Bazley's bounds for two anyons with statistics parameter 1/2 in a trap, with inverse-quartic repulsion

Two anyons in a plane gain the phase exp(iπα), α = 1/2, on exchange, and their wavefunction vanishes at contact. They have H = ½(p₁² + p₂² + r₁² + r₂²) + V in oscillator units, with V = 80/r⁴ at distance r. E is the lowest level with relative angular momentum −2 + α and an unexcited centre of mass.

Bounds are rounded outwards (lower ones down, upper ones up). Gaps and other percentages come from the printed numbers.

Write the state as f(r) times the free r^(3/2) exp(−r²/4). On f, H = 7/2 + K + V, and means ⟨…⟩ have the weight r⁴ exp(−r²/2). Here Krᵏ = k rᵏ − k(k + 3) rᵏ⁻², so Kr² = −10 + 2r². ⟨Krᵏ⟩ = 0 gives ⟨r⁻⁴⟩ = 1/3, ⟨r⁻²⟩ = 1/3, ⟨r²⟩ = 5, ⟨r⁴⟩ = 35, ⟨r⁶⟩ = 315 and ⟨r⁸⟩ = 3465.

K has eigenfunctions f₀ = 1 and f₁ = 1 − (1/5)r², at 0 and 2, and ⟨f₁²⟩ = ⟨1 − (2/5)r² + (1/25)r⁴⟩ = 1 − 2 + 7/5 = 2/5. If P projects on the first n, Schwarz's inequality gives Bazley's V ≥ P(PV⁻¹P)⁻¹P. K plus this smaller operator is an n × n matrix with all other levels untouched, so its levels are lower bounds. V⁻¹ = r⁴/80 needs
⟨f₀|r⁴|f₀⟩ = ⟨r⁴⟩ = 35
⟨f₀|r⁴|f₁⟩ = ⟨r⁴ − (1/5)r⁶⟩ = 35 − 63 = −28
⟨f₁|r⁴|f₁⟩ = ⟨r⁴ − (2/5)r⁶ + (1/25)r⁸⟩ = 35 − 126 + 693/5 = 238/5.
Normalized, V⁻¹ ≈ [[0.4375, −0.5534], [−0.5534, 1.488]], which is inverted before rounding.
n = 1 gives the level 80/35 ≈ 2.286, but f₁ stays at 2, so only E − 7/2 ≥ 2.
For n = 2, inverting and adding K gives [[4.317, 1.606], [1.606, 3.270]], with lowest eigenvalue 3.7935 − √(0.5235² + 1.606²) ≈ 2.104 < 4, so E − 7/2 ≥ 2.104.

From above, ⟨1/r⁴ − (1/5)/r²⟩ = 1/3 − 1/15 = 4/15 and ⟨1/r⁴ − (2/5)/r² + 1/25⟩ = 1/3 − 2/15 + 1/25 = 6/25 give the Ritz matrix [[26.667, 33.731], [33.731, 50.000]], with lowest eigenvalue 38.3335 − √(11.6665² + 33.731²) ≈ 2.642. Here are the bounds on E − 7/2, with gaps relative to V's shift of this level, about 2.19.
n | lower | upper | gap
1 | 2.000 | 26.667 | 1126%
2 | 2.104 | 2.642 | 25%
4 | 2.176 | 2.203 | 1.2%
8 | 2.19317 | 2.19409 | 0.042%
16 | 2.193447 | 2.193516 | 0.0032%
32 | 2.19348781 | 2.19348880 | 4.5×10⁻⁵%
The last step divides the gap by 0.0032/(4.5×10⁻⁵) ≈ 71, and 25% of the rest is the lower bound's, measured from the middle of the final enclosure. Inner projections and Rayleigh–Ritz on 24 powers of r, odd ones included (0.24 s), give 2.1934880601 ≤ E − 7/2 ≤ 2.1934880621. Altogether 5.6934880601 ≤ E ≤ 5.6934880621.